Ranking seven arrangements of two electrons on three charges 3/2 at R = 1 bohr

Two electrons (three for doublets and quartets) move in the continuum around fixed charges Z = 3/2, 3/2 and 3/2. In atomic units Ĥ is the sum of h = −∇²/2 − ΣZ/r for each electron and the Coulomb energies among the electrons and among the centres. With R = 1, the shapes are:
(a) X(1), X(2) and X(3) lie on a line in that order, with spacing R (D∞h)
(b) X(1), X(2) and X(3) lie on a line in that order, with spacings R and 5R/4 (C∞v)
(c) X(1), X(2) and X(3) lie on a line in that order, with spacings R and 3R/2 (C∞v)
(d) X(1), X(2) and X(3) lie on a line in that order, with spacings R and 2R (C∞v)
(e) X(1) and X(3) are each a distance R from X(2), at an angle of 90° (C2v, in the yz plane)
(f) X(1) and X(3) are each a distance R from X(2), at an angle of 120° (C2v, in the yz plane)
(g) X(1), X(2) and X(3) form an equilateral triangle of side R (D3h)
How are their lowest singlets, triplets, doublets and quartets ordered?

Bounds are rounded outwards (lower ones down, upper ones up). Widths come from the printed bounds.

Each shape's own Coulomb energy, and certified bounds on its lowest one-electron levels, are:

shape | centres' energy | lower bounds on the levels of h
(a) | 2·(9/4)/1 + (9/4)/2 = 5.625 | 1σg −4.055, 1σu −2.870, 1πu −1.849
(b) | (9/4)/1 + (9/4)/1.25 + (9/4)/2.25 = 5.05 | 1σ −3.814, 2σ −2.778, 3σ −1.782
(c) | (9/4)/1 + (9/4)/1.5 + (9/4)/2.5 = 4.65 | 1σ −3.647, 2σ −2.666, 3σ −1.815
(d) | (9/4)/1 + (9/4)/2 + (9/4)/3 = 4.125 | 1σ −3.446, 2σ −2.435, 3σ −1.845
(e) | 2·(9/4)/1 + (9/4)/1.414 ≈ 6.091 | 1a₁ −4.305, 1b₂ −2.761, 2a₁ −2.324
(f) | 2·(9/4)/1 + (9/4)/1.732 ≈ 5.799 | 1a₁ −4.154, 1b₂ −2.836, 2a₁ −2.113
(g) | 3·(9/4)/1 = 6.75 | 1a₁′ −4.591, 1e′ −2.587, 1a₂″ −2.025

The electrons' repulsion is positive, so filling those levels gives a lower bound, called bare. Bazley's bound restores part of the repulsion, by the Cauchy–Schwarz inequality 1/r₁₂ ≥ (Q r₁₂ Q)⁻¹ on a set Q of orbital pairs. Correlated Gaussians give the upper bound. If that lies below Bazley's bound ρ on the next level of the same symmetry (or a later one, if several are treated together), their residual, weighted by the inverse kinetic energy, gives a third lower bound (Temple and Lehmann). The lowest singlet has no node and so is totally symmetric, while for other spins the lower bounds are taken over every symmetry and Gaussians are tried in the likeliest. The leading configurations' weights are uncertified. Energies below include the centres' own, unrounded. Each enclosure's width is divided by the difference between the table's highest and lowest upper bounds, and braces group overlapping enclosures.

singlet | lowest found | bare | Bazley | best enclosure | width
(a) | ¹Σg⁺ (1σg)² 96% | −2.485 | −1.493 | [−1.44925505, −1.44925279] | 0.00047%
(b) | ¹Σ⁺ (1σ)² 95% | −2.578 | −1.633 | [−1.5917754, −1.5917417] | 0.0070%
(c) | ¹Σ⁺ (1σ)² 93% | −2.644 | −1.709 | [−1.6678494, −1.6678091] | 0.0083%
(d) | ¹Σ⁺ (1σ)² 92% | −2.767 | −1.812 | [−1.7614583, −1.7614078] | 0.010%
(e) | ¹A₁ (1a₁)² 97% | −2.520 | −1.483 | [−1.43037886, −1.43037198] | 0.0014%
(f) | ¹A₁ (1a₁)² 97% | −2.509 | −1.499 | [−1.45187988, −1.45187424] | 0.0012%
(g) | ¹A₁′ (1a₁′)² 98% | −2.432 | −1.332 | [−1.27822081, −1.27821832] | 0.00052%

So (d) < (c) < (b) < (f) < (a) < (e) < (g), with (d) the lowest of these by at least 0.0935584. Of 21 comparisons with the upper bounds, the bare bounds settle 0, Bazley's 18 and the best 21. Without the centres' energy the order is (g) < (e) < (f) < (a) < (b) < (c) < (d).

triplet | lowest found | bare | Bazley | best enclosure | width
(a) | ³Σu⁺ 1σg 1σu 99% | −1.300 | −0.667 | [−0.65816641, −0.65816317] | 0.00020%
(b) | ³Σ⁺ 1σ 2σ 99% | −1.542 | −0.954 | [−0.9445747, −0.9445363] | 0.0024%
(c) | ³Σ⁺ 1σ 2σ 98% | −1.663 | −1.120 | [−1.1121275, −1.1120871] | 0.0025%
(d) | ³Σ⁺ 1σ 2σ 97% | −1.756 | −1.295 | [−1.2841430, −1.2841000] | 0.0027%
(e) | ³B₂ 1a₁ 1b₂ 99% | −0.976 | −0.293 | [−0.2768989, −0.2768844] | 0.00091%
(f) | ³B₂ 1a₁ 1b₂ 99% | −1.191 | −0.535 | [−0.52245595, −0.52244602] | 0.00063%
(g) | ³E′ 1a₁′ 1e′ 98% | −0.428 | 0.289 | [0.3013393, 0.3013998] | 0.0038%

So (d) < (c) < (b) < (a) < (f) < (e) < (g), with (d) the lowest of these by at least 0.1719725. Of 21 comparisons with the upper bounds, the bare bounds settle 8, Bazley's 21 and the best 21. Without the centres' energy the order is (g) < (e) < (f) < (a) < (b) < (c) < (d).

doublet | lowest found | bare | Bazley | best enclosure | width
(a) | ²Σu⁺ | −5.355 | −2.969 | [−2.89673, −2.89521] | 0.17%
(b) | ²Σ⁺ | −5.356 | −3.119 | [−3.0587, −3.0485] | 1.1%
(c) | ²Σ⁺ | −5.310 | −3.201 | [−3.14444, −3.13585] | 0.96%
(d) | ²Σ⁺ | −5.202 | −3.302 | [−3.23923, −3.23420] | 0.57%
(e) | ²B₂ | −5.281 | −2.781 | [−2.7096, −2.6924] | 1.9%
(f) | ²B₂ | −5.345 | −2.907 | [−2.83042, −2.82758] | 0.32%
(g) | ²E′ | −5.019 | −2.430 | [−2.3601, −2.3440] | 1.8%

So (d) < (c) < (b) < (a) < (f) < (e) < (g), with (d) the lowest of these by at least 0.08976. Of 21 comparisons with the upper bounds, the bare bounds settle 0, Bazley's 20 and the best 21. Without the centres' energy the order is (g) < (e) < (f) < (a) < (b) < (c) < (d).

quartet | lowest found | bare | Bazley | best enclosure | width
(a) | ⁴Πg | −3.149 | −1.440 | [−1.4389, −1.4221] | 1.4%
(b) | ⁴Σ⁺ | −3.324 | −1.720 | [−1.720, −1.6988] | 1.8%
(c) | ⁴Σ⁺ | −3.478 | −1.920 | [−1.920, −1.8991] | 1.8%
(d) | ⁴Σ⁺ | −3.601 | −2.160 | [−2.1514, −2.1346] | 1.4%
(e) | ⁴B₂ | −3.300 | −1.371 | [−1.371, −1.3365] | 2.9%
(f) | ⁴B₂ | −3.304 | −1.474 | [−1.4675, −1.4480] | 1.6%
(g) | ⁴A₂′ | −3.015 | −0.977 | [−0.94892, −0.94653] | 0.20%

So (d) < (c) < (b) < (f) < (a) < (e) < (g), with (d) the lowest of these by at least 0.2146. Of 21 comparisons with the upper bounds, the bare bounds settle 0, Bazley's 21 and the best 21. Without the centres' energy the order is (g) < (e) < (f) < (a) < (b) < (c) < (d).